Quantum Max Cut on a graph with 6 vertices and 10 edges

On 6 qubits, hᵢⱼ = (1 − SWAPᵢⱼ)/2 projects on a singlet. Bound the top eigenvalue λ of Σ hᵢⱼ over the 10 edges 1–2, 1–4, 2–3, 2–4, 2–5, 2–6, 3–4, 4–5, 4–6, 5–6.

Bounds are rounded outwards (lower ones down, upper ones up). Percentages come from the printed bounds, and the share of λ that the matching achieves is rounded down.

Any state's score bounds λ from below. A maximum cut, {1,3,5,6} | {2,4}, misses 2–4, 5–6, and scores 8/2 as a product state. Singlets on the matching 1–4, 2–3, 5–6 leave 1/4 on the other edges, and score 3 + 7/4 = 4.75.

From above, a star of d edges has Σh ≤ (d+1)/2, so the positive parts of 2⟨h⟩ − 1 form a fractional matching. Its dual, yᵢ + yⱼ ≥ 1 with y = 1 on {2,4,5} (0 elsewhere), gives λ ≤ (10 + 3)/2 = 6.5.

Squares of Hermitian operators are nonnegative, and expand by h² = h and {hᵢⱼ, hᵢₖ} = (hᵢⱼ + hᵢₖ − hⱼₖ)/2. Images are under the 8 symmetries generated by (1 3), (5 6) and (2 4).
  (4 − 2(h₁₂ + h₂₃ + h₂₄) − (h₂₅ + h₂₆))² = 16 − 6(h₁₂ + h₂₃ + h₂₄) − 3.5(h₂₅ + h₂₆) − 2(h₁₃ + h₁₄ + h₃₄) − (h₁₅ + h₁₆ + h₃₅ + h₃₆ + h₄₅ + h₄₆) − 0.5h₅₆, weight 12, 2 images
  (3 − 2(h₂₅ + h₂₆ + h₅₆))² = 9 − 6(h₂₅ + h₂₆ + h₅₆), weight 7, 2 images
The weighted sum is ≥ 0, with constant 2×12×16 + 2×7×9 = 510. Dropping non-edges, each coefficient of −h should reach 96:
  1–2, 1–4, 2–3, 3–4: 12×6 + 12×2 = 96
  2–4: 2×12×6 = 144
  2–5, 2–6, 4–5, 4–6: 12×3.5 + 12×1 + 7×6 = 96
  5–6: 2×12×0.5 + 2×7×6 = 96
So λ ≤ 510/96 = 5.3125.

Diagonalization certifies 4.99999 ≤ λ ≤ 5.00001. Measured from the lower end, the stars are 30% off and these squares 6.3%. At level k of a hierarchy, a semidefinite program finds the best sum of squares of degree-k polynomials in Paulis or swaps:
  Pauli level 1 (6 moments): λ ≤ 7.0001, 40% off
  swap level 1 (18 moments): λ ≤ 5.0343, 0.69% off
  Pauli level 2 (18 moments): λ ≤ 5.0138, 0.28% off
  swap level 2 (23 moments): λ ≤ 5.00001, <0.001% off

Uncertified ⟨h⟩ at swap level 1 (in brackets, one of several top eigenstates, symmetrized), for one edge of each symmetry class: 0.68 (0.75) on 1–2, 0.01 (0.00) on 2–4, 0.47 (0.25) on 2–5, 0.42 (1.00) on 5–6.

Total spin 3 scores 0. For each lower total spin S, the top eigenvalue, and its bound from swap level 1 with ⟨hS²⟩ = S(S+1)⟨h⟩ imposed:
  S = 2, irrep [5,1], dimension 6 − 1 = 5: 3; bound 3.001
  S = 1, irrep [4,2], dimension 15 − 6 = 9: 5; bound 5.001
  S = 0, irrep [3,3], dimension 20 − 15 = 5: 5; bound 5.001
Only S = 0 and 1 have bounds reaching λ.

By the printed squares alone, the matching achieves 4.75/5.3125 ≥ 89.4% of λ.